Consistent marginals for the ANNNI chain

Each site n ∈ ℤ has a spin ½, with Pauli matrices Xₙ, Yₙ, Zₙ, and

H = Σₙ [−XₙXₙ₊₁ + 2 XₙXₙ₊₂ − Zₙ].

Bound the ground-state energy per site, e, by requiring a cluster's density matrix to look translation invariant.

Gaps and percentages come from the printed, rounded numbers, unless stated otherwise.

On sites 1…4, sharing each term equally among its copies gives

K = −(1/3) (X₁X₂ + X₂X₃ + X₃X₄) + X₁X₃ + X₂X₄ − (1/4) (Z₁ + Z₂ + Z₃ + Z₄),

whose translates add up to H. The sectors of K begin at −2.460 for even parity of the number of steps down from all spins up and −2.438 for odd. So e ≥ −2.460 (bounds are verified and rounded outwards). Averaged over translations, the true state has the same reduced density matrix (marginal) on sites 1, 2, 3 and on 2, 3, 4, and minimizing ⟨K⟩ under that condition raises the bound to −2.237. To see what matters, each row below requires one more operator to have the same mean on all its copies in the cluster. Each was picked for its gain and simplicity, from up to 13 tried at that step.

operator | copies' means in the previous optimal density matrix | e ≥ | part of the full gain so far
XₙXₙ₊₁ | 0.89, −0.88, 0.89 | −2.249 | 95%
ZₙYₙ₊₁Yₙ₊₂ | −0.10, 0.08 | −2.238 | 99.6%

The multipliers of these conditions add terms that cancel between translates. Rounded, they give the certificate

K′ = −0.25 X₁X₂ − 0.5 X₂X₃ − 0.25 X₃X₄ + X₁X₃ + X₂X₄ − 0.25 Z₁ − 0.25 Z₂ − 0.25 Z₃ − 0.25 Z₄.

The multiplier of ZₙYₙ₊₁Yₙ₊₂ rounds to zero. The sectors of K′ begin at −2.2484 for even parity and −2.125 for odd. So e ≥ −2.249. The last row's −2.238 uses the multipliers before rounding, and the full −2.237 uses all the conditions, in separate certificates.

On sites 1…5, equal shares give −2.2148, and equal marginals on 1…4 and on 2…5 give −2.1553.

operator | copies' means in the previous optimal density matrix | e ≥ | part of the full gain so far | lost if only this row is dropped (from unrounded values)
ZₙZₙ₊₂ | 0.41, 0.98, 0.41 | −2.1849 | 50% | under 0.1%
Zₙ | 0.46, 0.37, 0.31, 0.37, 0.46 | −2.1662 | 82% | 30%
XₙXₙ₊₂ | −0.887, −0.896, −0.887 | −2.1626 | 88% | 0.2%
ZₙXₙ₊₁Xₙ₊₂ | 0.08, −0.06, 0.04 | −2.1606 | 91% | 10%
XₙXₙ₊₁ | 0.044, −0.028, 0.031, 0.003 | −2.15611 | 99% | 8%

Rounded, the multipliers of these conditions give

K″ = −0.63 X₁X₂ − 0.69 X₂X₃ + 0.13 X₃X₄ + 0.19 X₄X₅ + 1.155 X₁X₃ + 0.015 X₂X₄ + 0.83 X₃X₅ − 0.215 Z₁ − 0.58 Z₃ − 0.205 Z₅ + 0.05 Z₁Z₃ − 0.05 Z₃Z₅ + 0.22 Z₁X₂X₃ − 0.22 Z₃X₄X₅.

The sectors of K″ begin at −2.15645 for even parity and −2.15645 for odd. So e ≥ −2.1565. The last row's −2.15611 uses the multipliers before rounding, and the full −2.1553 uses all the conditions, in separate certificates.

Matrix-product states of bond dimension χ give e ≤ −2.1263 (χ = 2) and −2.1273 (χ = 4 to 32). The best product state found has −2.12500, so the correlation energy is about 0.00230. The table's three lower bounds impose no condition, equal means for the terms of H, and equal marginals. The gap from the third to −2.1273 is given relative to the correlation energy.

cluster | states | no condition | terms of H | marginals | gap | time
1, 2, 3 | 8 | −2.448 | −2.250 | −2.250 | 53× | 0.01 s
1…4 | 16 | −2.460 | −2.249 | −2.237 | 48× | 0.02 s
1…5 | 32 | −2.2148 | −2.1622 | −2.1553 | 12× | 0.02 s
1…6 | 64 | −2.327 | −2.162 | −2.1553 | 12× | 0.04 s
1…7 | 128 | −2.176 | −2.141 | −2.1363 | 391% | 0.3 s

Hence −2.1363 ≤ e ≤ −2.1273. The lower bound comes from the marginals on sites 1…7, by a separate certificate that is not printed. On sites 1…7, operators outside H close 34% of the gap left at −2.141.

uncertified mean | optimum on 4 spins | on 7 | trial state
XₙXₙ₊₁ | 0.001 | 0.001 | 0.001
XₙXₙ₊₂ | −0.893 | −0.921 | −0.933
Zₙ | 0.450 | 0.293 | 0.260
ZₙYₙ₊₁Yₙ₊₂ | −0.006 | −0.003 | −0.002

The optimum has entropy under 0.01 bits on sites 1…4 but 0.85 on 1, 2, 3, a drop that no translation-invariant state can have. On 1…7 the drop is 0.94 bits.

With coefficient g on O = Zₙ, equal marginals within sites 1…6 and freshly optimized trial states with χ ≤ 16 give:

g | e ≥ | e ≤ | product state | gap | ⟨O⟩ at the optimum | in the trial state
−0.25 | −2.00831 | −2.00782 | −2.00781 | too little correlation energy | 0.068 | 0.063
−0.5 | −2.03522 | −2.03139 | −2.03125 | 27× | 0.149 | 0.126
−1 | −2.1553 | −2.1273 | −2.12500 | 12× | 0.336 | 0.260
−1.5 | −2.372 | −2.294 | −2.281 | 600% | 0.525 | 0.417
−2 | −2.675 | −2.574 | −2.500 | 136% | 0.677 | 0.687